Certified correlations of the spin-½ Heisenberg bond-alternating chain with a field along x

Each cell n ∈ ℤ has spins aₙ and bₙ of length ½ (ħ = 1), and

H = Σₙ [aₙ·bₙ + 0.5 bₙ·aₙ₊₁ − 0.25 (aˣₙ + bˣₙ)].

Bound the mean of O = bₙ·aₙ₊₁, averaged over n, in every ground state, and then other correlations.

Bounds, including those on probabilities, are rounded outwards (lower ones down, upper ones up). Widths and probabilities come from the printed bounds.

The spectrum of O runs from −0.75 to 0.25. A matrix-product state of bond dimension χ = 32 has energy at most U = −0.7769 per cell. A ground state of H is a trial state for H + tΣₙO, so if that operator's energy is at least L(t), then t⟨O⟩ ≥ L(t) − U.

For t = 0.25, that operator is the sum of the translates of

K = 0.28 a₁·b₁ + 0.72 a₂·b₂ + 0.5 b₁·a₂ + 0.25 b₂·a₃ − 0.04 aˣ₁ − 0.23 aˣ₂ + 0.02 aˣ₃ − 0.08 bˣ₁ − 0.17 bˣ₂.

The lowest of the 32 levels of K is −0.8459. So ⟨O⟩ ≥ (−0.846 + 0.7769)/0.25 ≥ −0.277.

For t = −0.25, take

K = 0.1 a₁·b₁ + 0.9 a₂·b₂ + 0.1 b₁·a₂ + 0.15 b₂·a₃ − 0.25 aˣ₂ − 0.25 bˣ₂.

The lowest of the 32 levels of K is −0.7587. So ⟨O⟩ ≤ (−0.759 + 0.7769)/(−0.25) ≤ −0.071.

Averaged over translations, any state's density matrix on the consecutive sites a₁, b₁, a₂, b₂, a₃, b₃, a₄ (written a₁…a₄) has equal marginals on its first and last five spins. Minimizing the energy over all such matrices, at round values of t picked with hindsight from the optimization below, gives:

t | L(t) | ⟨O⟩
−0.2 | −0.7593 | ≤ −0.088
−0.1 | −0.7671 | ≤ −0.098
−0.05 | −0.7722 | ≤ −0.094
0.05 | −0.7848 | ≥ −0.158
0.1 | −0.7927 | ≥ −0.158
0.2 | −0.8122 | ≥ −0.177

With t optimized for each side, and shown rounded, the interval closes as follows. Each row rests on separate certificates, which are not printed. Widths are fractions of the operator's spectral range.

best cluster tried of each length, by L(0) | L(0) | best t (lower, upper) | ⟨O⟩ | width | time
a₁b₁a₂ | −0.814 | 0.92, −0.356 | −0.519 to −0.063 | 46% | 0.03 s
a₁…b₂ | −0.809 | 0.347, −0.347 | −0.437 to −0.063 | 37% | 0.04 s
a₁…a₃ | −0.7822 | 0.136, −0.164 | −0.228 to −0.085 | 14% | 0.07 s
a₁…b₃ | −0.7822 | 0.136, −0.164 | −0.228 to −0.085 | 14% | 0.2 s
a₁…a₄ | −0.7780 | 0.071, −0.080 | −0.156 to −0.098 | 5.8% | 0.9 s

Without any U, a₁…a₄ allows −0.75 to 0.25; with U = −0.395 (χ = 1), −0.749 to 0.233; with U = −0.759 (χ = 2), −0.261 to −0.020.

The same method bounds other means. The last two columns, from the density matrix that gives L(0) and from the trial state, are uncertified.

operator | spectral range | proved on a₁…a₄ | width | at L(0) | trial state
aₙ·bₙ | 1 | −0.728 to −0.699 | 2.9% | −0.715 | −0.719
bₙ·aₙ₊₁ | 1 | −0.156 to −0.098 | 5.8% | −0.126 | −0.116
aˣₙ | 1 | −0.046 to 0.045 | 9.1% | 0.000 | 0.000
aˣₙbˣₙ | 0.5 | −0.244 to −0.232 | 2.4% | −0.238 | −0.240
aᶻₙbᶻₙ | 0.5 | −0.244 to −0.232 | 2.4% | −0.238 | −0.240
aʸₙbʸₙ | 0.5 | −0.244 to −0.232 | 2.4% | −0.238 | −0.240
bˣₙaˣₙ₊₁ | 0.5 | −0.056 to −0.029 | 5.4% | −0.042 | −0.039
bᶻₙaᶻₙ₊₁ | 0.5 | −0.056 to −0.029 | 5.4% | −0.042 | −0.039
bʸₙaʸₙ₊₁ | 0.5 | −0.056 to −0.029 | 5.4% | −0.042 | −0.039

These averages over n have consequences. The spins aₙ and bₙ are entangled for at least some n, as −0.699 < −0.25, the limit for separable states, and form a singlet with mean probability 94.9 to 97.8%. The sign of ⟨aˣₙ⟩ stays open.